Bottom of the lowest band, from local energies, in a tetragonal lattice with space group P4/mmm

A particle in the infinite continuum has H = −∇² + V, where

V = −0.3 C₁ + 0.4 C₂
C₁ = cos x + cos y
C₂ = cos x cos z + cos y cos z

The coordinates are the phases bᵢ·r of the cell's reciprocal basis, so ∇² = ∂x² + ∂y² + 0.75∂z², with energies in units of ħ²b₁²/2m. Reciprocal vectors G = (h, j, l) have integer entries, and |G|² = h² + j² + 0.75l². Bound the least energy E₀, which is measured from V's mean.

Bounds are rounded outwards (lower ones down, upper ones up). Percentages come from the printed numbers.

Term by term, V ≥ v = −(0.3×2 + 0.4×2) = −1.4. To improve on E₀ ≥ −1.4, write H = (∇ + ∇S)†·(∇ + ∇S) + ε, with S real and periodic. Here ε = V + ∇²S − |∇S|² is the local energy of exp(−S). The first term is nonnegative and annihilates exp(−S), so min ε ≤ E₀ ≤ max ε (Barta).

Build S from C₁ and C₂. Each symmetrized wave C below has −∇²C = tC, so its coefficient in ∇Cᵢ·∇Cⱼ is that in CᵢCⱼ times (tᵢ + tⱼ − t)/2.

wave | t | size at most
C₁ | 1 | 2
C₂ | 1.75 | 2
C₃ = cos z | 0.75 | 1
C₄ = cos x cos y | 2 | 1
C₅ = cos x cos y cos z | 2.75 | 1
C₆ = cos 2z | 3 | 1
C₇ = cos 2x + cos 2y | 4 | 2
C₈ = cos 2x cos z + cos 2y cos z | 4.75 | 2
C₉ = cos x cos y cos 2z | 5 | 1
C₁₀ = cos 2x cos 2z + cos 2y cos 2z | 7 | 2

C₁² = 1 + 2 C₄ + (1/2) C₇, so |∇C₁|² = 1 − (1/2) C₇
C₁C₂ = C₃ + 2 C₅ + (1/2) C₈, so ∇C₁·∇C₂ = C₃ − (1/2) C₈
C₂² = 1/2 + C₄ + (1/2) C₆ + (1/4) C₇ + C₉ + (1/4) C₁₀, so |∇C₂|² = 7/8 + (3/4) C₄ + (1/8) C₆ − (1/16) C₇ − (3/4) C₉ − (7/16) C₁₀

For S = s₁C₁ + s₂C₂, ε has mean −s₁² − 0.875 s₂², and its terms include C₁ times −0.3 − s₁ and C₂ times 0.4 − 1.75 s₂.

The coefficients −0.3 and 8/35 would make ∇²S cancel V. Tuned for a term-by-term estimate, S = −0.28 C₁ + 0.22 C₂ gives
ε = −0.12075 − 0.02 C₁ + 0.015 C₂ + 0.1232 C₃ − 0.0363 C₄ − 0.00605 C₆ + 0.042225 C₇ − 0.0616 C₈ + 0.0363 C₉ + 0.021175 C₁₀.
The waves add up to at most 0.5219 in size, so E₀ ≥ −0.643.

Tuned for the true minimum, S = −0.18 C₁ + 0.21 C₂ gives
ε = −0.0709875 − 0.12 C₁ + 0.0325 C₂ + 0.0756 C₃ − 0.033075 C₄ − 0.0055125 C₆ + 0.01895625 C₇ − 0.0378 C₈ + 0.033075 C₉ + 0.01929375 C₁₀.
At (0, 0, π/2), ε ≈ −0.372, and subdivision proves −0.381 ≤ ε ≤ 0.31 everywhere.

Since min ε is concave in S, it can be maximized numerically, and then proved by subdivision. The listed waves join S in order of their terms' sizes in the last ε above. The shortfall is measured from the upper end of −0.158547 ≤ E₀ ≤ −0.158546, which Ritz's method and a Schur complement give in 844 fully symmetric functions (the ground state is positive, so it has that symmetry).

waves in S | rounded coefficients of C₁, C₂ | E₀ ≥ | relative shortfall | time
C₁ and C₂ | −0.18, 0.22 | −0.380 | 140% | 69 ms
+ C₃, C₈ | −0.28, 0.19 | −0.242 | 53% | 0.2 s
+ C₄, C₇, C₁₀ | −0.31, 0.20 | −0.212 | 34% | 0.4 s
+ C₅, C₆, C₉ | −0.29, 0.20 | −0.199 | 26% | 0.6 s
+ 10 more from the previous row's ε | −0.32, 0.21 | −0.1653 | 4.3% | 0.7 s
+ 20 more from the previous row's ε | −0.32, 0.22 | −0.15951 | 0.61% | 1.4 s

Add one wave to C₁ and C₂ and optimize again, for six of the eight others. C₃ with a rounded coefficient of 0.19 gives E₀ ≥ −0.285 (removing 43% of the shortfall), C₄ with −0.093 gives −0.363 (7.7%), C₇ with 0.019 gives −0.316 (29%), C₈ with −0.018 gives −0.288 (42%) and C₁₀ with 0.0069 gives −0.318 (28%). C₉ removes little or nothing.

Second-order perturbation theory gives −0.3²×1/1 − 0.4²×(1/2)/1.75 ≈ −0.1357, which is provably too high, by about 14% of |E₀|.